Gap of a valence-bond solid of spin 2

An infinite chain of sites A of spin 2 has H = Σhᵢ, with h = P(3) + (1/2)P(4) on each bond, where P(J) projects two neighbours on total spin J. Bound the bulk gap Δ.

All bounds are rounded outwards (lower ones down, upper ones up). The percentage width comes from the printed bounds, as do the percentages after “at least”, which are rounded down.

The ground state Ω has n = 2 spin-½ singlets on AA, which caps J at 2, and is unique by the AKLT argument. With x = Sᵢ·Sᵢ₊₁:
AA: J = 0, 1, 2, 3, 4 has x = −6, −5, −3, 0, 4, so h = −(x + 6)(x + 5)(x + 3)(13x − 56)/5040

Upper bounds. The single mode ΣuᵢSᵢᶻΩ is orthogonal to Ω. Sᵢᶻ raises a bond's total spin J by at most 1, so the bond costs K|uᵢ − uᵢ₊₁|², with K the product of the top J's probability, the mean squared matrix element and the first penalty. Correlations are ⟨SᵢᶻSⱼᶻ⟩ = (Sᵢ+1)(Sⱼ+1)/3 times −n/(n+2) for each bond between.
bond | J: probability | squared element | K | −n/(n+2)
AA | 0: 1/5, 1: 9/20, 2: 7/20 | 2 → 3: 4/5 | 7/25 | −1/2
For uᵢ = (−1)ⁱ a cell has energy 28/25 and squared norm 8, so Δ ≤ 7/50. Optimizing a plane wave that alters Ω's matrix-product tensors on 1, 2, 3, 4 sites (6, 28, 122, 552 parameters, 3 s) gives Δ ≤ 7/50, 0.109, 0.103, 0.102 at a phase per cell of π. On 3 sites, waves with Sᶻ = 0, 1, 2 give 0.103, 0.103, 0.248.

On three sites the penalized spins of the two bonds overlap by 6j symbols. The lowest sectors of h₁ + h₂ with several states in which both bonds can be penalized:
sites | total spin | bond spins | overlaps | least nonzero level
AAA | 1 | 3 × 3 | [[1/5]] | 4/5
AAA | 2 | 3,4 × 3,4 | [[1/2,3√7/70], [3√7/70,1/70]] | (700E² − 695E + 168)(700E² − 1405E + 528) = 0, E = 0.4162
AAA | 3 | 3,4 × 3,4 | [[7/10,√21/14], [√21/14,1/14]] | (140E² − 107E + 12)(140E² − 313E + 120) = 0, E = 0.1365
AAA | 4 | 3,4 × 3,4 | [[1/2,√77/14], [√77/14,3/14]] | (28E − 25)(28E² − 59E + 20) = 0, E = (59 − √1241)/56
AAA | 5 | 3,4 × 3,4 | [[−1/2,√3/2], [√3/2,1/2]] | 5/4
Over all sectors, listed or not, the nonzero levels are at least 0.1365 on AAA. As H² ≥ Σ(hᵢ + hᵢ₊₁)² − Σhᵢ², and h² is at most its largest weight times h, H² ≥ γH holds with γ = 0.1365 + 0.1365 − 1, which is not positive.

Lower bounds. Let εₘ be the least nonzero level of m consecutive terms with open ends. Terms more than 1 apart commute, so their products are ≥ 0, and ‖h‖ ≤ 1. Squaring the block and adding its translates, as Knabe did, then gives Δ ≥ (mεₘ − 1)/(m − 1), which no length below makes positive. More flexibly, a semidefinite program makes Σᵢⱼhᵢhⱼ/(m − |i − j|) − γΣhᵢ/m + Y⊗1 − 1⊗Y ≥ 0 on the block, where Y acts on the excited states of m − 1 terms, within each total spin. Over all translates Y cancels and only distant products are missing, so H² ≥ γH and Δ ≥ γ.
m | largest matrix | εₘ ≥ | its total spin | unknowns in Y | γ | seconds
2 | 5 | 0.1365 | 3 | 2 | fails (≈ −0.61) | 0.02
3 | 17 | 0.1295 | 2 | 33 | fails (≈ −0.021) | 0.06
4 | 70 | 0.1226 | 3 | 552 | 0.0866 | 0.5
5 | 295 | 0.1233 | 2 | – | not run | 0.2

What mattered at m = 4. Each version of that inequality is limited by a worst block state (uncertified), whose products at distance 0, 1, … add up to about the best γ, in units of its energy. With Y = 0 it has 16, 34, 34, 16% of its energy on successive terms, whereas Y forces equal shares.
version | % of its energy in the leading parts of h | products by distance | γ
Y = 0 | P(3): 87, P(4): 13 | 0.937, −1.161, 0.135, 0.004 | none
no products beyond distance 1 | P(3): 84, P(4): 16 | 0.918, −1.116 | none
full | P(3): 88, P(4): 12 | 0.9421, −1.0014, 0.1383, 0.0076 | 0.0866

So 0.0866 ≤ Δ ≤ 0.102, a width of 15% of the upper bound. The bound from the best explicit u above is too high by at least 37%. The level ε₅ exceeds Δ by at least 20%.